Li²⁺ in a spherical cavity with a screening cloud and a Robin wall: local-energy bounds

In atomic units, H = −½∇² − 3/r + 3 − (4/9)r² acts in the 3D continuum region r < 1.5, with ∂ψ/∂r = −0.25ψ at r = 1.5. The terms after the first two are the potential of a uniform cloud of charge −3 that fills the ball. Bound E, the second level with ℓ = 1, from both sides. Levels are counted within that sector.

Bounds are rounded outwards (lower ones down, upper ones up). Gaps come from the printed numbers.

Put r = 1.5x and write the radial function as r f(x). On 0 < x < 1,
  Hf = [−2x f″ − 8f′ − (18 − 27x + 9x³)f]/(9x).
The boundary condition is f′(1) = −(11/8)f(1). Any such f with one simple node and a bounded local energy e = Hf/f is the second eigenfunction of H − e, with eigenvalue 0, so E lies between the extremes of e. The node is put at x = 5/7. For e to stay finite, f needs f′(0) = −(9/4)f(0) (the cusp) and f″(5/7) = −(28/5)f′(5/7).

The simplest choice is f = 38900 − 87525x + 28481x² + 41069x³ − 22589x⁴ = (5 − 7x)(7780 − 6613x − 3562x² + 3227x³). Then e = (411226 − 295147x − 224280x² + 146646x³ + 32058x⁴ − 29043x⁵)/(70020 − 59517x − 32058x² + 29043x³), which is least at x = 1 and greatest near x = 0.79, so 3455/624 ≤ E ≤ 6.59.

Degree 6 allows:
  f = (5 − 7x)(1520 − 1292x − 933x² + 1008x³ − 69x⁴ − 74x⁵) = 7600 − 17100x + 4379x² + 11571x³ − 7401x⁴ + 113x⁵ + 518x⁶,
  f′ = −17100 + 8758x + 34713x² − 29604x³ + 565x⁴ + 3108x⁵,
  f″ = 8758 + 69426x − 88812x² + 2260x³ + 15540x⁴,
  9x·Hf = 425420x − 957078x² + 256011x³ + 590495x⁴ − 297216x⁵ − 110412x⁶ + 80595x⁷ − 1017x⁸ − 4662x⁹,
  e = (85084 − 72298x − 50015x² + 48078x³ + 7866x⁴ − 11070x⁵ + 621x⁶ + 666x⁷)/(13680 − 11628x − 8397x² + 9072x³ − 621x⁴ − 666x⁵).
Expand both polynomials in x^j(1 − x)^(7 − j):
j | numerator | denominator | ratio
0 | 85084 | 13680 | 6.2196
1 | 523290 | 84132 | 6.2199
2 | 1302961 | 209115 | 6.2308
3 | 1691473 | 271467 | 6.2309
4 | 1232008 | 197937 | 6.2242
5 | 503140 | 80793 | 6.2275
6 | 106116 | 17100 | 6.2056
7 | 8932 | 1440 | 6.2028
The denominators are positive, so f has no other zero and e is a weighted mean of the ratios. Rows 7 and 3, rounded outwards, prove 6.2027 ≤ E ≤ 6.2309.

The next level in the sector is Δ ≈ 10.2 higher. Polynomials that share a numerical solution's node, near x = 0.7146, are fitted to flatten e about its energy. Checked exactly, they give:
degree | lower | upper | gap/Δ | seconds
6 | 6.2203 | 6.2226 | 2.3e-4 | 0.01
8 | 6.22098 | 6.22162 | 6.3e-5 | 0.02
10 | 6.2213058 | 6.2213119 | 6.0e-7 | 0.03

At E ≈ 6.2213 the eigenfunction's series begins 1 − 2.25x + 0.575x² + 1.52x³ − 0.949x⁴ − 0.0858x⁵, and f/7600 begins 1 − 2.25x + 0.576x² + 1.52x³ − 0.974x⁴ + 0.0149x⁵. The printed f of degree 6 has ⟨r⟩ ≈ 0.8241, against 0.8236 for the eigenfunction (both uncertified). Its bounds are 0.0028 Δ apart, while its mean energy is only 5.8e-7 Δ below E (from unrounded values). With the node held at 5/7, the fit of degree 10 gives only 6.205 ≤ E ≤ 6.228, a gap of 0.0023 Δ.

Local-energy bounds on the same level with ∂ψ/∂r = −σψ at r = 1.5:
σ | lower | upper
0 | 6.039 | 6.040
0.7 | 6.548 | 6.549
7 | 9.244 | 9.245
∞ (ψ = 0) | 11.071 | 11.072